Density-matrix bounds for SbH⁺ as its bond stretches, (5e, 5o)

The bond length is set to r = 1.5, 1.72, 2.1, 2.5, 2.9, 3.4 and 4.3 Å. At each point H is the Coulomb Hamiltonian of 5 electrons in the 5 natural orbitals of a ²B₂ CASSCF/def2-SVP (core potential on Sb) solution, with 9 inner orbitals (4 a₁, 1 a₂, 2 b₁, 2 b₂) kept full. This finite model is defined by its integrals in double precision, and its lower bounds say nothing about the continuum.

Orbitals at 1.72 Å (C2v labels; main atomic weights):
1 (a₁): σ; Sb 5s 59%, H 1s 29%
2 (a₁): mixed σ; Sb 5p 45%, Sb 5s 33%
3 (b₂), 4 (b₁): Sb 5pπ
5 (a₁): σ*; H 1s 48%, Sb 5p 43%

E(r) is H's lowest doublet eigenvalue, in millihartree (mEh) from −239.515 hartree. The correlation energy will mean its depth below Φ, the high-spin determinant of these orbitals with most weight in that state. How do the lower bounds hold up along this path, and what do they prove about its shape?

Energy bounds are rounded outwards (lower ones down, upper ones up). The gaps and percentages that follow come from the printed numbers, and are rounded up where marked ≤.

⟨H⟩ is linear in the one- and two-electron density matrices (the moments), so its minimum under conditions that every state obeys is a lower bound, here certified in interval arithmetic. The minimizing moments are called the optimum. With annihilators a, occupations n = a†a and their total N, ⟨B†B⟩ ≥ 0 for any linear combination B of monomials aa (D), a†a† (Q) or a†a (G). For aaa (T1) or a†aa (T2), the three-electron terms cancel in ⟨B†B + BB†⟩ ≥ 0. With S_z = S = 1/2, the sum rules are ⟨X(N↑ − 3)⟩ = ⟨X(N↓ − 2)⟩ = ⟨XS₊⟩ = 0 for X = 1 or a†a.

Full CI gives the trial state Ψ (²B₂), which is numerically exact, so the gaps below are the lower bounds' own slack.
r | natural occupations | weight of Φ | correlation energy | E ≤
1.5 Å | 1.98 1.95 1.00 0.05 0.02 | 0.96 | 30.8 | −15.385
1.72 Å | 1.98 1.94 1.00 0.04 0.04 | 0.96 | 34.5 | −34.472
2.1 Å | 1.97 1.90 1.00 0.10 0.04 | 0.93 | 45.2 | −14.407
2.5 Å | 1.97 1.76 1.00 0.23 0.03 | 0.86 | 64.9 | 17.300
2.9 Å | 1.97 1.54 1.00 0.46 0.03 | 0.72 | 93.9 | 37.430
3.4 Å | 1.97 1.28 1.00 0.72 0.03 | 0.54 | 134 | 46.942
4.3 Å | 1.97 1.08 1.00 0.92 0.03 | 0.41 | 186 | 50.034
At 3.4 Å and 4.3 Å, Φ is a poor reference. It may lie well above the Hartree–Fock determinant, which would make the relative gaps there look smaller.

Lower bounds, with each gap as a share of the correlation energy:
r | DQ | DQG | DQG+T1 | DQG+T1+T2
1.5 Å | −28.86 (44%) | −16.777 (4.5%) | −15.483 (0.32%) | −15.386 (≤ 0.0033%)
1.72 Å | −49.28 (43%) | −35.724 (3.6%) | −34.591 (0.34%) | −34.474 (≤ 0.0058%)
2.1 Å | −29.68 (34%) | −15.555 (2.5%) | −14.564 (0.35%) | −14.408 (≤ 0.0023%)
2.5 Å | 3.31 (22%) | 16.034 (2.0%) | 17.135 (0.25%) | 17.299 (≤ 0.0016%)
2.9 Å | 22.03 (16%) | 35.787 (1.7%) | 37.280 (0.16%) | 37.429 (≤ 0.0011%)
3.4 Å | 32.01 (11%) | 44.87 (1.5%) | 46.873 (0.051%) | 46.941 (≤ 0.00075%)
4.3 Å | 37.52 (6.7%) | 48.00 (1.1%) | 50.027 (0.0038%) | 50.033 (≤ 0.00054%)
mean seconds | 0.06 | 0.1 | 0.2 | 0.7

Next is the DQG optimum, uncertified. An eigenvalue is the least value of a condition's mean square over B with coefficients of norm 1 (– if above −10⁻⁵).
r | DQG gap | largest difference from Ψ's occupations | T1 eigenvalue | T2 eigenvalue | gap closed by T1
1.5 Å | 1.392 | 0.0045 | −0.0035 | −0.0051 | 93%
1.72 Å | 1.252 | 0.0045 | −0.0029 | −0.0043 | 90%
2.1 Å | 1.148 | 0.0057 | −0.0036 | −0.0060 | 86%
2.5 Å | 1.266 | 0.0090 | −0.0070 | −0.011 | 87%
2.9 Å | 1.643 | 0.013 | −0.011 | −0.015 | 91%
3.4 Å | 2.072 | 0.0095 | −0.013 | −0.018 | 97%
4.3 Å | 2.034 | 0.0098 | −0.013 | −0.018 | 99.7%

At 1.72 Å, Ψ has the leading weights |22100⟩ 0.959, |20120⟩ 0.013, |20102⟩ 0.0085 (digits are occupations of that point's natural orbitals, in order). The DQG optimum violates T2, for example on orbitals 1 [σ], 4 [Sb 5pπ] and 5 [σ*]. Take B₁ = a†₁↑a₅↓a₄↑ and B₂ = a†₅↑a₅↓a₄↑ (braces are anticommutators).
rounded mean of | Ψ | DQG
{B₁†, B₁} = (1−n₁↑)n₄↑n₅↓ + n₁↑(1−n₄↑)(1−n₅↓) = n₁↑ − n₁↑n₄↑ − n₁↑n₅↓ + n₄↑n₅↓ | 0.9605 | 0.9603
{B₂†, B₂} = n₄↑(1−n₅↑)n₅↓ + (1−n₄↑)n₅↑(1−n₅↓) | 0.0019 | −0.0002
{B₁†, B₂} = −[n₄↑n₅↓ − (1−n₄↑)(1−n₅↓)]a†₅↑a₁↑ = (1 − n₄↑ − n₅↓)a†₅↑a₁↑ | −0.0186 | −0.0238
The last column's −0.0002 for B₂ is already impossible, and the cross term makes it worse. For B = B₁ + 24B₂, ⟨B†B + BB†⟩ = 0.9603 − 576×0.0002 − 48×0.0238 = −0.2973, against 1.1621 in Ψ. Alone, this 2×2 block gives E ≥ −35.709, closing 1.2% of the gap.

That optimum also violates T1, for example on orbitals 1 [σ], 2 [mixed σ], 4 [Sb 5pπ] and 5 [σ*]. Take B₁ = a₄↑a₂↓a₁↓ and B₂ = a₅↑a₄↓a₁↓.
rounded mean of | Ψ | DQG
{B₁†, B₁} = n₁↓n₂↓n₄↑ + (1−n₁↓)(1−n₂↓)(1−n₄↑) = 1 − n₁↓ − n₂↓ − n₄↑ + n₁↓n₂↓ + n₁↓n₄↑ + n₂↓n₄↑ | 0.0000 | 0.0001
{B₂†, B₂} = n₁↓n₄↓n₅↑ + (1−n₁↓)(1−n₄↓)(1−n₅↑) | 0.0004 | 0.0001
{B₁†, B₂} = [n₁↓ + (1−n₁↓)]a†₂↓a†₄↑a₅↑a₄↓ = a†₂↓a†₄↑a₅↑a₄↓ | 0.0000 | −0.0012
In the last column the cross term's size exceeds the Cauchy–Schwarz limit √(0.0001×0.0001) = 0.0001. For B = B₁ + B₂, ⟨B†B + BB†⟩ = 0.0001 + 0.0001 − 2×0.0012 = −0.0022, against 0.0004 in Ψ. Alone, this 2×2 block gives E ≥ −35.710, closing 1.1% of the gap.

At 3.4 Å, where the DQG gap is largest in mEh, Ψ has the leading weights |22100⟩ 0.543, |20120⟩ 0.265, |21110⟩ 0.178. The DQG optimum violates T1, for example on orbitals 1 [Sb 5sσ], 2 [σ], 4 [σ*] and 5 [Sb 5pπ]. Take B₁ = a₅↓a₂↓a₁↑ and B₂ = a₅↓a₄↑a₁↓.
rounded mean of | Ψ | DQG
{B₁†, B₁} = n₁↑n₂↓n₅↓ + (1−n₁↑)(1−n₂↓)(1−n₅↓) = 1 − n₁↑ − n₂↓ − n₅↓ + n₁↑n₂↓ + n₁↑n₅↓ + n₂↓n₅↓ | 0.000 | 0.007
{B₂†, B₂} = n₁↓n₄↑n₅↓ + (1−n₁↓)(1−n₄↑)(1−n₅↓) | 0.000 | 0.001
{B₁†, B₂} = [n₅↓ + (1−n₅↓)]a†₁↑a†₂↓a₄↑a₁↓ = a†₁↑a†₂↓a₄↑a₁↓ | 0.000 | −0.011
In the last column the cross term's size exceeds the Cauchy–Schwarz limit √(0.007×0.001) = 0.003. For B = B₁ + B₂, ⟨B†B + BB†⟩ = 0.007 + 0.001 − 2×0.011 = −0.014, against 0.000 in Ψ. Alone, this 2×2 block gives E ≥ 45.547, closing 33% of the gap.

That optimum also violates T2, for example on orbitals 1 [Sb 5sσ], 2 [σ], 4 [σ*] and 5 [Sb 5pπ]. Take B₁ = a†₄↑a₅↓a₁↑ and B₂ = a†₂↓a₅↓a₁↓.
rounded mean of | Ψ | DQG
{B₁†, B₁} = n₁↑(1−n₄↑)n₅↓ + (1−n₁↑)n₄↑(1−n₅↓) = n₄↑ − n₁↑n₄↑ + n₁↑n₅↓ − n₄↑n₅↓ | 0.000 | 0.007
{B₂†, B₂} = n₁↓(1−n₂↓)n₅↓ + (1−n₁↓)n₂↓(1−n₅↓) | 0.000 | 0.001
{B₁†, B₂} = −[n₅↓ + (1−n₅↓)]a†₁↑a†₂↓a₄↑a₁↓ = −a†₁↑a†₂↓a₄↑a₁↓ | 0.000 | 0.011
In the last column the cross term's size exceeds the Cauchy–Schwarz limit √(0.007×0.001) = 0.003. For B = B₁ − B₂, ⟨B†B + BB†⟩ = 0.007 + 0.001 − 2×0.011 = −0.014, against 0.000 in Ψ. Alone, this 2×2 block gives E ≥ 45.397, closing 25% of the gap.

At 4.3 Å, Ψ has the leading weights |22100⟩ 0.412, |20120⟩ 0.334, |21110⟩ 0.241. The DQG optimum violates T1, for example on orbitals 1 [Sb 5sσ], 2 [σ], 4 [σ*] and 5 [Sb 5pπ]. Take B₁ = a₅↓a₂↓a₁↑ and B₂ = a₅↓a₄↑a₁↓.
rounded mean of | Ψ | DQG
{B₁†, B₁} = n₁↑n₂↓n₅↓ + (1−n₁↑)(1−n₂↓)(1−n₅↓) = 1 − n₁↑ − n₂↓ − n₅↓ + n₁↑n₂↓ + n₁↑n₅↓ + n₂↓n₅↓ | 0.000 | 0.004
{B₂†, B₂} = n₁↓n₄↑n₅↓ + (1−n₁↓)(1−n₄↑)(1−n₅↓) | 0.000 | 0.001
{B₁†, B₂} = [n₅↓ + (1−n₅↓)]a†₁↑a†₂↓a₄↑a₁↓ = a†₁↑a†₂↓a₄↑a₁↓ | 0.000 | −0.010
In the last column the cross term's size exceeds the Cauchy–Schwarz limit √(0.004×0.001) = 0.002. For B = B₁ + B₂, ⟨B†B + BB†⟩ = 0.004 + 0.001 − 2×0.010 = −0.015, against 0.000 in Ψ. Alone, this 2×2 block, the better of two tried, gives E ≥ 48.857, closing 42% of the gap.

One point's lower bound and another's upper bound enclose E(4.3 Å) − E(1.72 Å), which the trial energies put at 84.506.
conditions | at least | at most | width over that
DQG | 48.00 − (−34.472) = 82.472 | 50.034 − (−35.724) = 85.758 | 3.9%
DQG+T1 | 50.027 − (−34.472) = 84.499 | 50.034 − (−34.591) = 84.625 | 0.15%
DQG+T1+T2 | 50.033 − (−34.472) = 84.505 | 50.034 − (−34.474) = 84.508 | 0.0036%
DQ proves that 1.72 Å is the lowest of these points in this orbital space.